Ground-space overlaps and the gap of a 4-state chain with a matrix-product ground state

On an infinite chain with the states |0⟩, |1⟩, |2⟩, |3⟩, Ω has amplitudes ⋯A(s₁)A(s₂)⋯, where
A(0) = [[2,−1], [−1,−2]]
A(1) = [[1,−2], [1,1]]
A(2) = [[3,3], [0,−1]]
A(3) = [[0,1], [−2,3]]
In H = Σhᵢ, each h projects 2 adjacent sites on the kernel of their density matrix in Ω. Bound the bulk gap Δ.

All bounds are rounded outwards (lower ones down, upper ones up). Percentages come from the printed bounds.

The entries of A(s₁)A(s₂) give the 2-site states that occur in Ω:
(1,1): 5|00⟩ + |01⟩ + 6|02⟩ + 2|03⟩ + 4|10⟩ − |11⟩ + 3|12⟩ + 4|13⟩ + 3|20⟩ + 6|21⟩ + 9|22⟩ − 6|23⟩ − |30⟩ + |31⟩ − 2|33⟩
(1,2): −5|01⟩ + 7|02⟩ − |03⟩ + 3|10⟩ − 4|11⟩ + 5|12⟩ − 5|13⟩ − 9|20⟩ − 3|21⟩ + 6|22⟩ + 12|23⟩ − 2|30⟩ + |31⟩ − |32⟩ + 3|33⟩
(2,1): −3|01⟩ − 3|02⟩ + 4|03⟩ + |10⟩ + 2|11⟩ + 3|12⟩ − 2|13⟩ + |20⟩ − |21⟩ + 2|23⟩ − 7|30⟩ + |31⟩ − 6|32⟩ − 6|33⟩
(2,2): 5|00⟩ − |02⟩ − 7|03⟩ − 3|10⟩ − |11⟩ + 2|12⟩ + 4|13⟩ + 2|20⟩ − |21⟩ + |22⟩ − 3|23⟩ − 4|30⟩ + 7|31⟩ − 9|32⟩ + 7|33⟩
They span 4 of 16 dimensions. Products of length 1 span all 2×2 matrices and 2 sites have exactly 4 zero-energy states. So on any longer stretch those differ only by their end indices, and Ω is the infinite chain's only one.

Lower bounds. Let εₘ be the least nonzero level of m consecutive terms with open ends. Terms more than 1 apart commute, so their products are ≥ 0, and ‖h‖ ≤ 1. Squaring the block and adding its translates, as Knabe did, then gives Δ ≥ (mεₘ − 1)/(m − 1). Gosset and Mozgunov's weights j(m + 1 − j) on the terms give (25/21)(ε₄ − 1/5) at m = 4. A semidefinite program also finds a γ for which H² − γH splits into positive m-term pieces and positive distant products, so Δ ≥ γ.
m | largest matrix | εₘ ≥ | Knabe | Gosset–Mozgunov | unknowns in the program | γ | seconds
2 | 64 | 0.4724 | none | none | 78 | 0.2870 | 0.05
3 | 256 | 0.4191 | 0.128 | 0.165 | 1830 | 0.29151 | 4
4 | 1024 | 0.3754 | 0.1672 | 0.208 | – | not run | 1

The transfer map E(X) = ΣA(s)XA(s)ᵀ is [[14,5,5,15], [−1,−6,−3,0], [−1,−3,−6,0], [6,−3,−3,15]] on X₁₁,X₁₂,X₂₁,X₂₂. From (x + 3)(x − 24)(x² + 4x − 35) = 0 its top eigenvalue is λ = 24, with left eigenvector L = diag(3, 5) and right R = [[99,−3], [−3,68]]. The next in modulus is −8.245, so the correlation length is 0.936.

Inner products of n-site ground states are entries of Eⁿ:
E²: [[276,−20,−20,435], [−5,40,31,−15], [−5,31,40,−15], [180,12,12,315]]
E³: [[6514,255,255,10665], [−231,−313,−286,−300], [−231,−286,−313,−300], [4386,−153,−153,7425]]
They fix δ = ‖G_XY G_YZ − G_XYZ‖, where G projects on the zero-energy states of adjacent stretches X, Y, Z. Following Fannes, Nachtergaele and Werner, cover the chain by blocks XY of m terms, s = |X| = |Z| sites apart. Each is at least εₘ(1 − G), and those projectors add up to an operator with gap at least 1 − 2δ. Averaging over the s placements gives Δ ≥ (s/m)εₘ(1 − 2δ):
2+1+2 sites: δ ≤ 0.527, no bound
2+2+2 sites: δ ≤ 0.134, Δ ≥ (2/3)·0.4191·0.732 ≥ 0.204
3+2+3 sites: δ ≤ 0.135, Δ ≥ (3/4)·0.3754·0.73 ≥ 0.205
Nachtergaele's martingale method instead sorts an excitation by the leftmost site Z at which it leaves the ground space. If YZ has n sites and m terms, X is infinite and δ√n < 1, then Δ ≥ εₘ(1 − δ√n)²/m:
∞+2+1 sites: δ ≤ 0.128, δ√3 ≤ 0.222, Δ ≥ 0.4724·0.778²/2 ≥ 0.142
∞+3+1 sites: δ ≤ 0.051, δ√4 ≤ 0.102, Δ ≥ 0.4191·0.898²/3 ≥ 0.112
∞+4+1 sites: δ ≤ 0.0161, δ√5 ≤ 0.037, Δ ≥ 0.3754·0.963²/4 ≥ 0.0870

One site has density matrix [[3223,−83,1808,−1287], [−83,1954,−631,−402], [1808,−631,4687,−465], [−1287,−402,−465,5424]]/15288. A single mode Σₓe^(ikx)(Oₓ − ⟨O⟩)Ω is orthogonal to Ω, so Δ is at most its energy f/S, where f and S are the Fourier sums over all x of ⟨O₀†HOₓ⟩ and of the connected Cₓ = ⟨O₀†Oₓ⟩. Cₓ and S come from unrounded values. The 9 best distinct bounds from the |s⟩⟨t|, with k the best multiple of π/2 or π/3 for each O:
O | ⟨O⟩ | C₀, C₁, C₂ | f | k | S | Δ ≤
|0⟩⟨1| | −0.00543 | 0.128, −0.00913, 0.00713 | 0.1853 − 0.008841 cos k | π | 0.1659 | 1.18
|0⟩⟨2| | 0.118 | 0.293, −0.0392, 0.00333 | 0.442 − 0.0582 cos k | π | 0.379 | 1.32
|0⟩⟨3| | −33/392 | 0.348, −0.0207, −0.00429 | 0.515 − 0.0219 cos k | 2π/3 | 0.374 | 1.41
|2⟩⟨0| | 0.118 | 0.197, −0.0392, 0.00333 | 0.244 − 0.0589 cos k | π | 0.284 | 1.07
|2⟩⟨1| | −0.0413 | 0.126, −0.00168, 0.0110 | 0.1488 + 0.01291 cos k | π | 0.1603 | 0.848
|2⟩⟨2| | 0.307 | 0.213, −0.0101, 0.00678 | 0.2286 + 0.01455 cos k | π | 0.2520 | 0.850
|3⟩⟨0| | −33/392 | 0.204, −0.0207, −0.00429 | 0.2405 − 0.02888 cos k | 2π/3 | 0.2305 | 1.11
|3⟩⟨1| | −67/2548 | 0.127, 0.0234, 0.00470 | 0.1442 + 0.05250 cos k | π | 0.09385 | 0.978
|3⟩⟨3| | 226/637 | 0.229, −0.0199, 0.0107 | 0.2192 + 0.005225 cos k | π | 0.2996 | 0.715
Optimizing a plane wave of one tensor that replaces the A's on 1, 2, 3, 4 sites (12, 48, 192, 768 parameters, 3 s) gives Δ ≤ 0.29223, 0.29200, 0.29200, 0.29200 at k = π.

So 0.29151 ≤ Δ ≤ 0.29200, a width of 0.17% of the upper bound. Overlapping blocks reach 70% of the upper bound, and the martingale method 49%.